Inner projections for two charged anyons with statistics parameter 2/3 in a trap

Two anyons in a plane gain the phase exp(iπα), α = 2/3, on exchange, and their wavefunction vanishes at contact. They have H = ½(p₁² + p₂² + r₁² + r₂²) + V in oscillator units, with V = 1/r at distance r. E is the lowest level with relative angular momentum α and an unexcited centre of mass.

Bounds are rounded outwards (lower ones down, upper ones up). Gaps come from the printed numbers.

Write the state as f(r) times the free r^(2/3) exp(−r²/4). On f, H = 8/3 + K + V, and means ⟨…⟩ have the weight r^(7/3) exp(−r²/2). Here Krᵏ = k rᵏ − k(k + 4/3) rᵏ⁻², so Kr = −(7/3)/r + r and Kr² = −20/3 + 2r². Its levels are 0, 2, 4, … ⟨Krᵏ⟩ = 0 and ⟨r⟩ = μ = √2 Γ(13/6)/Γ(5/3) ≈ 1.695560 give ⟨r⁻¹⟩ = (3/7)μ, ⟨r²⟩ = 10/3, ⟨r³⟩ = (13/3)μ, ⟨r⁴⟩ = 160/9 and ⟨r⁵⟩ = (247/9)μ.

Schwarz's inequality gives V ≥ |g⟩⟨g|/⟨g²/V⟩ for any g. Choosing g = (K − ε)f makes this weaker repulsion solvable: it lifts as many of K's levels above ε as the quadratic form G = ⟨fg⟩ + ⟨g²/V⟩ has negative directions. Try f = 1 + (3/7)r, with Kf = −1/r + (3/7)r and 1/V = r:
⟨f²⟩ = ⟨1 + (6/7)r + (9/49)r²⟩ = 1 + (6/7)μ + 30/49 = 79/49 + (6/7)μ
⟨f Kf⟩ = ⟨−1/r − 3/7 + (3/7)r + (9/49)r²⟩ = −(3/7)μ − 3/7 + (3/7)μ + 30/49 = 9/49
⟨rf²⟩ = ⟨r + (6/7)r² + (9/49)r³⟩ = μ + 20/7 + (39/49)μ = 20/7 + (88/49)μ
⟨rf Kf⟩ = ⟨−1 − (3/7)r + (3/7)r² + (9/49)r³⟩ = −1 − (3/7)μ + 10/7 + (39/49)μ = 3/7 + (18/49)μ
⟨r(Kf)²⟩ = ⟨1/r − (6/7)r + (9/49)r³⟩ = (3/7)μ − (6/7)μ + (39/49)μ = (18/49)μ.
So G ≈ 0.80653 − 5.1684ε + 5.9022ε², negative from 0.203 to 0.672. Hence E − 8/3 ≥ 0.672. This f has the exact cusp, so (K + V)f = 3/7 + (3/7)r, with mean 0.67815 and variance 0.00293. Temple's bound with the free level 2 is 0.675.

At ε = 0.676, one level must be lifted:
f = 1 + 0.4r − 0.016r²
g ≈ −0.933333/r − 0.569333 + 0.1296r − 0.021184r² (used unrounded)
⟨fg⟩ ≈ ⟨−0.93333/r − 0.94267 − 0.0832r + 0.039765r² − 0.010547r³ + 0.00033894r⁴⟩ ≈ −1.7009
⟨g²/V⟩ ≈ ⟨0.87111/r + 1.0628 + 0.08222r − 0.10803r² + 0.040918r³ − 0.0054909r⁴ + 0.00044876r⁵⟩ ≈ 1.6990.
G ≈ −0.0019 < 0, so E − 8/3 ≥ 0.676. Bazley's projection on 1, 2, 4, 8 and 16 of K's eigenfunctions gives 0.589, 0.640, 0.661, 0.6703 and 0.6739.

Building f from the first n of 1, r, r², …, with Rayleigh–Ritz in the same, encloses E − 8/3. Gaps are relative to V's shift of this level, about 0.677.
n | lower | upper | gap | time
2 | 0.6757 | 0.6770 | 0.19% | 8 ms
3 | 0.676704 | 0.676756 | 0.0077% | 9 ms
4 | 0.6767476 | 0.6767508 | 0.00047% | 10 ms
6 | 0.676750502 | 0.676750521 | 2.8×10⁻⁶% | 20 ms
So 3.343417168 ≤ E ≤ 3.343417188.